23 free fermions in a floor plan of nine rectangles

· A · ·
B C · ·
D E F G
· H I ·

The lettered columns are 2, 2, 1 and 1 wide, and the rows, from the top, 2, 1, 2 and 2 high. Spinless fermions fill the lowest 23 levels λₙ of the continuum −∇² in their union, which has hard walls. Bound each level and the total energy. Which particle numbers close a shell?

Bounds, including those on the gaps between levels, are rounded outwards (lower ones down, upper ones up). Gaps and percentages come from the printed bounds.

With area 26, the Li–Yau bound on the sum is 2π×23²/26 ≥ 127.8. Cutting the region into rectangles, and freeing each side that isn't entirely wall, lowers every level. A rectangle's levels are π² times the sum of (half-waves/length)² along x and y:

piece | size | hard on | levels/π²
A | 2×2 | left, right, top | (1/2)² + (1/4)² = 5/16; (1/2)² + (3/4)² = 13/16; 1 + (1/4)² = 17/16; too high: 1 + (3/4)² = 25/16
BD | 2×3 | left, bottom, top | (1/4)² + (1/3)² = 25/144; (1/4)² + (2/3)² = 73/144; (3/4)² + (1/3)² = 97/144; (3/4)² + (2/3)² = 145/144; (1/4)² + 1 = 17/16; too high: (3/4)² + 1 = 25/16
C | 2×1 | right | (1/4)² + 0 = 1/16; (3/4)² + 0 = 9/16; (1/4)² + 1 = 17/16; too high: (3/4)² + 1 = 25/16
EFG | 4×2 | right | (1/8)² + 0 = 1/64; (3/8)² + 0 = 9/64; (1/8)² + (1/2)² = 17/64; (3/8)² + (1/2)² = 25/64; (5/8)² + 0 = 25/64; (5/8)² + (1/2)² = 41/64; (7/8)² + 0 = 49/64; (1/8)² + 1 = 65/64; (7/8)² + (1/2)² = 65/64; too high: (3/8)² + 1 = 73/64
HI | 3×2 | left, right, bottom | (1/3)² + (1/4)² = 25/144; (2/3)² + (1/4)² = 73/144; (1/3)² + (3/4)² = 97/144; (2/3)² + (3/4)² = 145/144; 1 + (1/4)² = 17/16; too high: 1 + (3/4)² = 25/16

Hard partitions raise every level:

piece | size | levels/π²
A, FG | 2×2 | (1/2)² + (1/2)² = 1/2; (1/2)² + 1 = 5/4; 1 + (1/2)² = 5/4; too high: 1 + 1 = 2
BCDE | 4×3 | (1/4)² + (1/3)² = 25/144; (1/2)² + (1/3)² = 13/36; (1/4)² + (2/3)² = 73/144; (3/4)² + (1/3)² = 97/144; (1/2)² + (2/3)² = 25/36; (3/4)² + (2/3)² = 145/144; (1/4)² + 1 = 17/16; 1 + (1/3)² = 10/9; (1/2)² + 1 = 5/4; 1 + (2/3)² = 13/9; (3/4)² + 1 = 25/16; (5/4)² + (1/3)² = 241/144; too high: (1/4)² + (4/3)² = 265/144
HI | 3×2 | (1/3)² + (1/2)² = 13/36; (2/3)² + (1/2)² = 25/36; (1/3)² + 1 = 10/9; 1 + (1/2)² = 5/4; (2/3)² + 1 = 13/9; too high: 1 + 1 = 2

Crouzeix–Raviart levels μₙ on triangles of diameter at most h give 1/λₙ ≤ 1/μₙ + (0.1893h)² (Liu). This proves λ₂₅ ≥ 15.4, which lets the Lehmann–Goerisch method turn 24 piecewise polynomial Ritz functions into lower bounds. Level by level, there are four lower bounds and two upper ones:

n | ≥ cut | ≥ enclosing 6×7 box | ≥ Liu | ≥ Lehmann | ≤ Ritz | ≤ partitioned
1 | 0.15 | 0.47 | 1.10 | 1.11769 | 1.11771 | 1.72
2 | 0.61 | 1.07 | 1.94 | 1.95703 | 1.95705 | 3.57
3 | 1.38 | 1.29 | 2.87 | 2.89374 | 2.89375 | 3.57
4 | 1.71 | 1.90 | 3.26 | 3.28342 | 3.28343 | 4.94
5 | 1.71 | 2.08 | 3.74 | 3.77285 | 3.77287 | 4.94
6 | 2.62 | 2.66 | 4.57 | 4.60662 | 4.60664 | 5.01
7 | 3.08 | 2.90 | 5.64 | 5.67779 | 5.67780 | 6.65
8 | 3.85 | 3.27 | 5.78 | 5.82518 | 5.82519 | 6.86
9 | 3.85 | 3.49 | 5.97 | 6.03297 | 6.03301 | 6.86
10 | 5.00 | 4.28 | 6.54 | 6.59932 | 6.59934 | 9.94
11 | 5.00 | 4.31 | 7.78 | 7.84937 | 7.84939 | 10.49
12 | 5.55 | 4.58 | 8.53 | 8.62052 | 8.62056 | 10.97
13 | 6.32 | 5.19 | 9.04 | 9.14817 | 9.14825 | 10.97
14 | 6.64 | 5.30 | 9.44 | 9.57023 | 9.57035 | 12.34
15 | 6.64 | 5.69 | 9.95 | 10.08906 | 10.08916 | 12.34
16 | 7.55 | 6.13 | 10.92 | 11.05018 | 11.05034 | 12.34
17 | 8.01 | 6.19 | 11.07 | 11.20221 | 11.20228 | 12.34
18 | 9.93 | 7.05 | 11.42 | 11.57123 | 11.57138 | 12.34
19 | 9.93 | 7.50 | 11.60 | 11.74647 | 11.74662 | 12.34
20 | 10.02 | 7.52 | 12.37 | 12.54585 | 12.54622 | 14.26
21 | 10.02 | 7.60 | 13.07 | 13.26248 | 13.26299 | 14.26
22 | 10.48 | 7.65 | 13.31 | 13.51831 | 13.51888 | 15.43
23 | 10.48 | 8.34 | 14.36 | 14.58514 | 14.58687 | 16.52

Below, bracketing sums the cut and partitioned columns, and the finer Liu row and the last row sum theirs. The other rows are separate runs. Rows with a polynomial degree use Lehmann–Goerisch and Ritz, on meshes that are plain or graded towards the re-entrant corners. Liu's totals are compared with the last upper bound.

method | size | total ≥ | total ≤ | gap/upper | time
bracketing | 5 and 4 pieces | 130 | 221 | 41% | –
Liu, h = 0.56 | 538 edges | 159.0 | – | 15% | 0.1 s
Liu, h = 0.14 | 8920 edges | 184.2 | – | 1.2% | 2.3 s
degree 2 | 163 functions | no bound, as Ritz value 24 is 16.60 | 194.8 | – | 10 ms
degree 3 | 385 functions | 181.0 | 187.4 | 3.4% | 40 ms
degree 3, graded | 793 functions | 183.3 | 187.0 | 2.0% | 60 ms
degree 5, graded | 3431 functions | 186.5258 | 186.5301 | 0.0023% | 0.3 s

With λ₂₄ ≥ 14.97464, the lower bounds' mean spacing is 0.602. The widest proved gaps follow ten particles (at least 1.25, or 2.1 spacings), six particles (at least 1.07, or 1.8 spacings) and 22 particles (at least 1.06, or 1.8 spacings). Even the narrowest, after seven particles, is at least 0.14, so all 23 levels are simple.